Using the spin of an open shell in a 2-RDM bound: the out-of-plane π and unpaired electrons of C₅⁺ as a flat ring with equal angles and spacing 1.45 Å

C₅⁺, as a flat ring with equal angles and spacing 1.45 Å. We keep 7 electrons in 6 localized ROHF/6-31G orbitals of the doublet, and freeze the other 22. Filled in the mean field: 1 = π(C2–C1–C5), 2 = π(C2–C3), 3 = π(C4–C5). Half filled: 4 = sp(C2) − sp(C5). Empty: 5 = π*(C1–C2–C3), 6 = π*(C1–C5–C4).

H = Σ h_pq E_pq + ½ Σ (pq|rs)(E_pq E_rs − δ_qr E_ps), where E_pq = a_p†a_q + b_p†b_q, and a and b annihilate up and down electrons. Our bounds are for this finite model, defined by these rounded integrals, with h_pq = h_qp, (pq|rs) = (qp|rs) = (rs|pq) and all others zero. Repulsion integrals under 15 were replaced by their mean field. All energies are in millihartree.
h11 = −2492, h22 = −2466, h33 = −2466, h44 = −2428, h55 = −2193, h66 = −2193, h12 = −41, h13 = −41, h15 = 33, h16 = 33, h23 = −54, h25 = 62, h26 = 14, h35 = 14, h36 = 62, h56 = −1
(11|11) = 453, (11|22) = 267, (11|33) = 267, (11|44) = 311, (11|55) = 339, (11|66) = 339, (22|22) = 442, (22|33) = 284, (22|44) = 293, (22|55) = 396, (22|66) = 274, (33|33) = 442, (33|44) = 293, (33|55) = 274, (33|66) = 396, (44|44) = 404, (44|55) = 327, (44|66) = 327, (55|55) = 428, (55|66) = 280, (66|66) = 428
(12|12) = 23, (13|13) = 23, (15|15) = 65, (16|16) = 65, (23|23) = 26, (25|25) = 101, (26|26) = 37, (35|35) = 37, (36|36) = 101, (56|56) = 40
(11|15) = 61, (11|16) = 61, (11|23) = −27, (11|25) = −46, (11|36) = −46, (11|56) = 62, (22|12) = 16, (22|13) = −20, (22|15) = −50, (22|23) = 22, (22|25) = 50, (22|26) = −56, (22|35) = 39, (22|56) = −35, (33|12) = −20, (33|13) = 16, (33|16) = −50, (33|23) = 22, (33|26) = 39, (33|35) = −56, (33|36) = 50, (33|56) = −35, (44|15) = −25, (44|16) = −25, (44|23) = −30, (44|25) = −43, (44|36) = −43, (44|56) = 20, (55|12) = 35, (55|13) = −29, (55|15) = −38, (55|16) = 29, (55|25) = −24, (55|26) = −41, (55|35) = 46, (66|12) = −29, (66|13) = 35, (66|15) = 29, (66|16) = −38, (66|26) = 46, (66|35) = −41, (66|36) = −24
(12|13) = −16, (12|15) = −23, (12|25) = −32, (12|35) = 19, (13|16) = −23, (13|26) = 19, (13|36) = −32, (15|16) = 32, (15|26) = 15, (15|35) = −23, (15|56) = 23, (16|26) = −23, (16|35) = 15, (16|56) = 23, (23|25) = 36, (23|36) = 36, (23|56) = −24, (25|26) = −19, (25|56) = −38, (26|35) = −25, (35|36) = −19, (36|56) = −38

How cheaply can we narrow the window on the energy E of the lowest doublet, and how much comes from its spin alone? The variational 2-RDM (two-electron reduced density matrix) lower bound, or bootstrap, is a semidefinite program. Its unknowns are the one- and two-body moments (expectation values), and it minimizes ⟨H⟩ under conditions that the true state meets. The moments that it finds, the minimizer, need not be those of any state. They can be taken real, and averaged over spin rotations and the changes of orbitals' signs that leave H unchanged. For an open shell, averaging over rotations makes the program smaller but the bound weaker. We start with the sum rules ⟨N⟩ = 7, ⟨E_pq N⟩ = 7⟨E_pq⟩ and ⟨S²⟩ = ¾, and with ⟨O†O⟩ ≥ 0 for every O that removes two electrons (the P condition), adds two (Q) or moves one (G). Our plan from the start is to take the state with Sz = S in place of the average over rotations. In the first step we compare that with some cheap conditions, and then we set a target for the gap. At each later step we try further conditions, going on to larger ones, up to a limit, if none gains much. We shortlist them by their results, and from that list keep the cheapest that meets the target, or else the cheapest that gains at least half as much as the best.

For orbital 1, say, α1 = a1†a1, β1 = b1†b1, α1′ = 1 − α1, n1 = E11, m1 = 2 − n1, q1 = n1 − 1, S1 is its spin, and s1 projects on single occupation. A configuration lists the number of electrons in each orbital. The upper bound comes from a trial state, here the lowest doublet eigenvector, at −11072.29. Its main configurations, with their weights rounded down, are 222100 92.6%, 202120 1.7%, 220102 1.7%, 022120 0.52%, 022102 0.52%, 022111 0.51%. Numbers are computed in floating point unless they are called proved. Proved bounds are rounded outwards. Unproved energies and gains can be off by 1 in their last digit, as we round them so that they add up. Working uses the printed numbers, an expectation value given without working uses the unrounded moments, and a 0 may be a small number rounded.

Step 1. P, Q and G give −11087.49, which leaves a gap of 15.20. We show a few of the moments, rounded, in units of 10⁻³. We mostly pick ones that differ a lot from the trial state's, or that a test below depends on.
moment | meaning | trial state | minimizer
q4 | excess electrons in orbital 4 | 0 | 150
s4 | orbital 4 singly occupied | 1000 | 850
m1n6 | holes in π(C2–C1–C5) times electrons in π*(C1–C5–C4) | 45 | 103
m3n6 | holes in π(C4–C5) times electrons in π*(C1–C5–C4) | 82 | 149
S2·S4 | spin correlation of π(C2–C3) and orbital 4 | 0 | 7
S3·S4 | spin correlation of π(C4–C5) and orbital 4 | 0 | 7
E52² | a pair from π(C2–C3) to π*(C1–C2–C3) | −259 | −320
Against the trial state, the minimizer changes the terms of H that move no electrons by +37.5. Among the others, it saves most on moving a pair from π(C2–C3) to π*(C1–C2–C3) (−6.1), then a pair from π(C4–C5) to π*(C1–C5–C4) (−6.1), then an electron from π(C2–C3) to π(C4–C5) (−5.0).

In this step we search separately for inequalities that involve the total spin, and reserve up to two numbered tests for them, even if other kinds of test promise more. To find the other numbered tests, we scan thousands of simple inequalities and equations at the minimizer, and pick a few that it breaks, favouring short ones with a large estimated gain.

(1) While orbital 4 holds one electron, the other orbitals have spin 0 or 1, to make ½ in all. Then S4·S = ½(S² + S4² − (S − S4)²) is ¾ or −¼. So S4·S ≤ ¾ s4.
⟨S4·S⟩ = ⟨¾ s4 + S1·S4 + S2·S4 + S3·S4 + S4·S5 + S4·S6⟩ = ¾(850) + 6 + 7 + 7 + 5 + 5 = 667.5
⟨¾ s4 − S4·S⟩ = ¾(850) − 667.5 = −30, which is impossible. The trial state gives 0.

(2) Let T = S4 + S5, the spin of orbital 4 and π*(C1–C2–C3), and R = S − T. They must couple to spin ½, so T·S = ½(S² + T² − R²) is 0 if T² = 0, and otherwise has these ranges: T² = ¾, −¼ to ¾; T² = 2, −½ to 1. So T² − T·S ≥ 0.
⟨T·R⟩ = ⟨S1·S4 + S2·S4 + S3·S4 + S4·S6 + S1·S5 + S2·S5 + S3·S5 + S5·S6⟩ = 6 + 7 + 7 + 5 + (−1) + 2 + (−3) + (−1) = 22
With T·S = T² + T·R, ⟨T² − T·S⟩ = ⟨−T·R⟩ = −22, which is impossible. The trial state gives 12.7. Mixing in 22/34.7 ≈ 63% of the trial state would repair it, so alone it can close at most that much of the gap.

(3) X = α1′ + α3′ − β6 takes integer values, so X(X − 1) ≥ 0.
⟨½X(X − 1)⟩ = ⟨β6 + α1′α3′ − α1′β6 − α3′β6⟩ = 45 + 13 − 25 − 38 = −5, which is impossible. The trial state gives 6.5.

Erdahl's T1 condition is ⟨O†O + OO†⟩ ≥ 0 for any sum O of products of three annihilators. The three-body terms cancel. T2 is like T1, but for products of a creator followed by two annihilators. Braces limit O to some orbitals. Three sets in braces give the orbitals for each of O's three factors. Doublet or quartet limits O to that spin. We can ask that a few orbitals have a positive reduced density matrix, with only the electron numbers and spins that the other orbitals can complete. Its higher moments are new unknowns, shared with any other condition on those orbitals.
A condition's cost is its number of Lagrange multipliers: one for an equation or inequality, and r(r + 1)/2 for each spin block with r rows, which makes 2034 for P, Q and G. Its least eigenvalue is that of its matrix at the current minimizer, in the moments' units, with a row for each distinct product of operators. Its gain is the rise in the bound when we add it and solve again. A density matrix has a row for each allowed state. Higher moments are chosen to make the least eigenvalue as large as possible, even where kept conditions share them.
Instead of averaging over rotations, we can take the member |ψ⟩ of the multiplet with Sz = S. Its up and down moments are then separate unknowns, the sum rules say that N↑ − 4, N↓ − 3 and S₊ = Σ a_p†b_p annihilate it, and each block has one change in Sz instead of one spin.
To search for good orbitals for a type of condition, we estimate the gains of many choices, solve with up to three of the most promising, and list the best. Other candidates may just take the orbitals of a numbered test. In all we solve with 15 conditions, and list 10.
condition | cost | least eigenvalue | gain
(2) alone | 1 | – | 0.12
(1) alone | 1 | – | 0.40
(1) for every choice of orbitals | 6 | – | 0.72
(2) for every choice of orbitals | 15 | – | 1.10
(3) for every choice of orbitals | 60 | – | 0.52
density matrix of {1,5,6} | 104 | −1.7 | 3.30
quartet T2 on {1,5,6}†{2,5,6}{3,5,6} | 171 | −18 | 3.85
quartet T1 | 210 | −14 | 4.10
T1 on {2,3,5,6} | 220 | −14 | 2.07
P, Q and G for Sz = S | 5772 | – | 4.49
Taking Sz = S gains most in this table, but we put a low cap on the others' cost. Adding all of T1 instead would gain 11.29 at a cost of 2695. As planned, we take Sz = S from now on, and the gap falls to 10.71. We set a target of 0.7.

Step 2. The unit is now 10⁻⁴.
moment | meaning | trial state | minimizer
q4 | excess electrons in orbital 4 | 0 | 730
m3n6 | holes in π(C4–C5) times electrons in π*(C1–C5–C4) | 818 | 1308
α2 − β2 | spin density of π(C2–C3) | 0 | 215
α4 − β4 | spin density of orbital 4 | 10000 | 9269
E52² | a pair from π(C2–C3) to π*(C1–C2–C3) | −2591 | −2988

The negative eigenvalues of the whole T1 matrix, over spin orbitals, add up to −3229 in those units, with most weight on products of the orbitals 125 (13%), 136 (13%), 235 (9%) and 236 (9%). Those of T2 add up to −12200, led by 5†36 (6%), 6†25 (6%), 5†15 (4%) and 6†16 (4%).

(4) This tests the amplitude for moving an electron from π(C2–C1–C5) to π(C2–C3) with the T1 operators u = a1a3b6, v = a1b2a5 and w = a2a3b6, writing (u,v) for ⟨u†v + vu†⟩.
(u,u) = ⟨α1α3β6 + α1′α3′β6′⟩ = ⟨β6 + α1′α3′ − α1′β6 − α3′β6⟩ = 425 + 63 − 217 − 295 = −24, which is already impossible
(v,v) = ⟨α1β2α5 + α1′β2′α5′⟩ = ⟨α5 + α1′β2′ − α1′α5 − β2′α5⟩ = 509 + 115 − 229 − 384 = 11
(w,w) = ⟨α2α3β6 + α2′α3′β6′⟩ = ⟨β6 + α2′α3′ − α2′β6 − α3′β6⟩ = 425 + 39 − 94 − 295 = 75
(u,v) = ⟨−a3†b6†b2a5⟩ = 42
(u,w) = ⟨−a2†a1α3′ + a2†a1β6⟩ = −35 + 108 = 73
(v,w) = 0
For O = 2u − v − w, (O,O) = 4(−24) + 11 + 75 − 4(42) − 4(73) + 2(0) = −470, which is impossible. The trial state gives 143. So alone it can close at most 470/613 ≈ 77% of the gap.

(5) In a doublet, the spins of π(C4–C5) and π*(C1–C2–C3) are correlated equally along every axis, since 3 S3z S5z − S3·S5 has spin 2, which can't couple ½ to ½.
⟨3 S3z S5z − S3·S5⟩ = ⟨−½ α3′α5 + ½ β3′α5 + ½ α3′β5 + a3†b5†b3a5 − ½ β3′β5⟩ = −½(143) + ½(104) + ½(94) + 16 − ½(148) = −30.5, which is impossible.

Spin-resolved P, Q and G count only the part of O|ψ⟩ whose spin equals its Sz = M ≥ 0. With O′ = [S₊, O] and O″ = [S₊, O′], its squared norm is ⟨O†O⟩ − ⟨O′†O′⟩/(2M + 2) + ⟨O″†O″⟩/(2(2M + 2)(2M + 3)). The quadrupole sum rules say that all two-body operators of spin 2 have zero expectation in a doublet.
We solve with 13 conditions, and list 10.
condition | cost | least eigenvalue | gain
(4) alone | 1 | – | 0.32
(4) with any coefficients | 6 | −78 | 0.33
T2 on {5}†{3}{2,5,6} | 102 | −70 | 0.09
T1 on {2}{2,3}{3,5,6} | 116 | −92 | 0.56
quadrupole sum rules | 120 | – | 0.46
density matrix of {1,5,6} | 218 | – | 2.08
density matrices of {1,5,6}, {2,5,6} and {3,5,6} | 654 | – | 2.88
spin-resolved P | 786 | −5.1 | 0.05
spin-resolved Q | 786 | −23 | 0.14
spin-resolved G | 3294 | −42 | 0.59
We keep the density matrix of {1,5,6}, and the gap falls to 8.63.

Step 3.
moment | meaning | trial state | minimizer
q4 | excess electrons in orbital 4 | 0 | 572
m2n5 | holes in π(C2–C3) times electrons in π*(C1–C2–C3) | 818 | 1228
α2 − β2 | spin density of π(C2–C3) | 0 | 170
α4 − β4 | spin density of orbital 4 | 10000 | 9424
E52² | a pair from π(C2–C3) to π*(C1–C2–C3) | −2591 | −2880

The negative eigenvalues of T1 add up to −2440, led by 125 (11%), 136 (11%), 235 (9%) and 236 (9%). Those of T2 add up to −9731, led by 5†36 (5%), 6†25 (5%), 2†15 (3%) and 3†16 (3%).

(6) This tests the amplitude for moving an electron from π*(C1–C2–C3) to π*(C1–C5–C4) with the T1 operators u = b2b3b5, v = b2b3b6, w = b1b2b5 and x = b1b2b6.
(u,u) = ⟨β2β3β5 + β2′β3′β5′⟩ = ⟨β5 + β2′β3′ − β2′β5 − β3′β5⟩ = 68
(v,v) = ⟨β2β3β6 + β2′β3′β6′⟩ = ⟨β6 + β2′β3′ − β2′β6 − β3′β6⟩ = 68
(w,w) = ⟨β1β2β5 + β1′β2′β5′⟩ = ⟨β5 + β1′β2′ − β1′β5 − β2′β5⟩ = 32
(x,x) = ⟨β1β2β6 + β1′β2′β6′⟩ = ⟨β6 + β1′β2′ − β1′β6 − β2′β6⟩ = 213
(u,v) = ⟨b6†b5 − b6†b5β2′ − b6†b5β3′⟩ = 119
(u,w) = ⟨b3†b1β2′ − b3†b1β5⟩ = −26
(u,x) = ⟨−b1†b6†b5b3⟩ = 11
(v,w) = ⟨−b3†b6†b5b1⟩ = 24
(v,x) = ⟨b3†b1β2′ − b3†b1β6⟩ = 76
(w,x) = ⟨b6†b5 − b6†b5β1′ − b6†b5β2′⟩ = −33
For O = 2u − 2v + w + x, (O,O) = 4(68) + 4(68) + 32 + 213 − 8(119) + 4(−26) + 4(11) − 4(24) − 4(76) + 2(−33) = −689, which is impossible. The trial state gives 266.

T2′ extends T2 by letting each of its two squares add its own single annihilators, on any of the same orbitals, to O.
We solve with 27 conditions, and list 12. From a long list like this one we also drop some at random, but never the best of all.
condition | cost | least eigenvalue | gain
(6) with any coefficients | 10 | −76 | 0.21
quadrupole sum rules | 120 | – | 0.30
T1 on {2}{1,3}{5,6} | 176 | −76 | 0.58
T1 on {1,2,3,5} | 620 | −85 | 0.92
density matrices of {1,2,5}, {2,5,6} and {3,5,6} | 654 | – | 1.14
density matrices of {1,5,6}, {2,5,6} and {3,5,6} | 654 | – | 0.80
spin-resolved P | 786 | −2.6 | 0.03
spin-resolved Q | 786 | −15 | 0.08
density matrices of {1,2,5}, {1,3,5}, {2,5,6} and {3,5,6} | 872 | – | 1.37
T1 on {1,2,3,5,6} | 2660 | −133 | 6.55
T2′ on {5,6}†{2,3,5,6}{2,3,5,6} | 2912 | −107 | 0.73
spin-resolved G | 3294 | −53 | 0.41
We keep T1 on {1,2,3,5,6}, and the gap falls to 2.08.

Step 4.
moment | meaning | trial state | minimizer
q4 | excess electrons in orbital 4 | 0 | 160
s4 | orbital 4 singly occupied | 10000 | 9791
α2 − β2 | spin density of π(C2–C3) | 0 | 72
α4 − β4 | spin density of orbital 4 | 10000 | 9780
E32 | an electron from π(C2–C3) to π(C4–C5) | 71 | 133
Against the trial state, the minimizer changes the terms of H that move no electrons by +7.07. Among the others, it saves most on moving an electron from π(C2–C3) to π(C4–C5) (−1.32), then an electron from π(C2–C1–C5) to π*(C1–C2–C3) (−0.65), then an electron from π(C2–C1–C5) to π*(C1–C5–C4) (−0.65).

The negative eigenvalues of T1 add up to −61, led by 245 (15%), 346 (15%), 145 (10%) and 146 (10%). Those of T2 add up to −1424, led by 5†36 (4%), 6†25 (4%), 5†56 (3%) and 6†56 (3%).

We solve with 18 conditions, and list 12.
condition | cost | least eigenvalue | gain
quadrupole sum rules | 120 | – | 0.12
density matrix of {1,2,3} | 218 | – | 0.00
spin-resolved Q | 786 | −2.3 | 0.02
spin-resolved P | 786 | 10 | 0.00
density matrices of {1,2,5}, {1,3,5}, {2,5,6} and {3,5,6} | 872 | – | 0.04
T1 on {1,2,3,4,5} | 2660 | −19 | 0.05
spin-resolved G | 3294 | −3.7 | 0.05
T2 on {1,2,3,5,6}†{1,5}{2,3,5} | 7130 | −11 | 0.04
all of T1 | 8610 | −23 | 0.18
T2 on {1,2,3,5,6}†{5,6}{1,2,3,5,6} | 14600 | −28 | 0.42
T2 on {1,2,3,5,6}†{1,2,5,6}{1,3,5,6} | 29940 | −35 | 1.39
T2′ on {1,2,3,5,6}†{1,2,3,6}{1,2,5,6} | 33350 | −52 | 1.73
The last addition has cut the gain of the density matrices of {1,2,5}, {1,3,5}, {2,5,6} and {3,5,6} from 1.37 to 0.04. We keep T2 on {1,2,3,5,6}†{1,2,5,6}{1,3,5,6}, and the gap falls to 0.69.

That meets the target. All three spin-resolved conditions and the quadrupole sum rules, in place of our additions, would leave 9.35. Leaving out each addition in turn would lose 0.00, 0.20 and 1.39. So the density matrix of {1,5,6}, the costliest that the target can spare, could now be dropped, which would save 218 and leave a gap of 0.69. For comparison, P, Q and G for Sz = S would leave 1.92 with all of T1 at a cost of 8610, or 0.16 with all of T2′ at a cost of 109632.

For the conditions that we kept, the Lagrange multipliers write H as a constant plus terms with nonnegative expectation values (a sum-of-squares certificate, too long to print). Rounding them and the trial state, checking in exact arithmetic and rounding the result outwards proves −11072.98 ≤ E ≤ −11072.28.
Evaluating the certificate in the trial state shows where the remaining gap is, rounded so as to add up: 0.15 in Q, 0.28 in G, 0.01 in the density matrix of {1,5,6}, 0.10 in T1 on {1,2,3,5,6} and 0.15 in T2 on {1,2,3,5,6}†{1,2,5,6}{1,3,5,6}. The other condition has under 0.01.